Two unequal rooms joined by one door

The hard box 0 < x < 9, 0 < y < 4 has a thin hard wall at x = 6, open for 0 < y < 3. Bound the lowest levels of the continuum −∇².

Bounds, including those on the lowest level's shift, are rounded outwards (lower ones down, upper ones up). Gaps, percentages and the shift come from the printed numbers.

Without the wall, the first levels are 97π²/1296 = 0.7387 and 145π²/1296 = 1.104. With the door shut, the first is 13π²/144 = 0.891006. At energy E, the mode sin qy with q = mπ/4 has κ = √(q² − E), and with unit value at the wall and zero at both ends, its slope drops there by D = κ(coth 6κ + coth 3κ).

Weinstein's method lowers the levels by relaxing ψ = 0 on the wall to the single condition ∫gψ dy = 0. Take g = 6 on (3, 3.25) and 1 on (3.25, 4), so that G = ∫g sin qy dy = [6 cos(3q) − 5 cos(13q/4) − cos(4q)]/q. At E = 0.795:

m | κ | D | G | G²/D ≤
1 | 0.42208i | −0.4724 | 1.1646 | −2.871
2 | 1.2932 | 2.588 | −1.855 | 1.330
3 | 2.181 | 4.362 | 1.811 | 0.752
4 | 3.0124 | 6.025 | −1.103 | 0.202
5 | 3.8244 | 7.649 | 0.086 | 0.001
6 | 4.6273 | 9.255 | 0.768 | 0.064
7 | 5.425 | 10.85 | −1.095 | 0.111
8 | 6.220 | 12.44 | 0.796 | 0.051
9 | 7.012 | 14.02 | −0.066 | 0.001
10 | 7.803 | 15.61 | −0.715 | 0.033

The later terms add at most 0.275, for a total of at most −0.051. A negative total means that the constraint removes the one level below E, so λ₁ ≥ 0.795. From above, let ψ solve −∇²ψ = Eψ in each room. Across the door it is piecewise linear, with 0 at the ends and 6 at 1.5 and 5 at 2.5. Its transform is F = [5 sin(3q/2) + 9 sin(5q/2) − 10 sin(3q)]/q². At E = 0.807:

m | κ | D | F | F²D ≤
1 | 0.4360616i | −0.63523 | 9.5051 | −57.39
2 | 1.2886 | 2.578 | 2.907 | 21.79
3 | 2.178 | 4.356 | −2.239 | 21.84
4 | 3.0104 | 6.021 | 0.405 | 0.99
5 | 3.823 | 7.646 | 0.111 | 0.10
6 | 4.626 | 9.252 | −0.5777 | 3.09
7 | 5.424 | 10.85 | 0.662 | 4.76
9 | 7.011 | 14.02 | −0.400 | 2.25
10 | 7.802 | 15.60 | 0.208 | 0.68
11 | 8.593 | 17.19 | −0.023 | 0.01

The modes that the table skips have F = 0. The later terms add at most 1.21, for a total of at most −0.67. This has the sign of ∫|∇ψ|² − Eψ², so λ₁ ≤ 0.807. With several functions of each kind the sums become matrices, whose negative eigenvalues count the levels. The first row below starts afresh, with a constant g on each piece of wall and a single hat function in each door, and later rows subdivide these, most finely near the wall's tips. Levels that the first row already fixes to within 0.05% are left out.

functions g, ψ | λ₁ | λ₂ | λ₄ | λ₅ | λ₁'s gap/shift | time
1, 1 | 0.785 to 0.823 | 1.161 to 1.240 | 2.571 to 2.595 | 2.713 to 2.762 | 41% | 0.1 s
3, 3 | 0.7959 to 0.8040 | 1.180 to 1.197 | 2.573 to 2.594 | 2.727 to 2.739 | 8.8% | 0.1 s
6, 7 | 0.7981 to 0.8000 | 1.184 to 1.188 | 2.573 to 2.576 | 2.729 to 2.733 | 2.1% | 0.2 s
13, 15 | 0.79874 to 0.79891 | 1.185 to 1.186 | 2.573 to 2.574 | 2.730 to 2.731 | 0.18% | 0.3 s

The shift of λ₁ from the shut room is 0.09209 to 0.09227, and the table divides by the first. That is 60% of what removing the wall would give, with 75% of it open.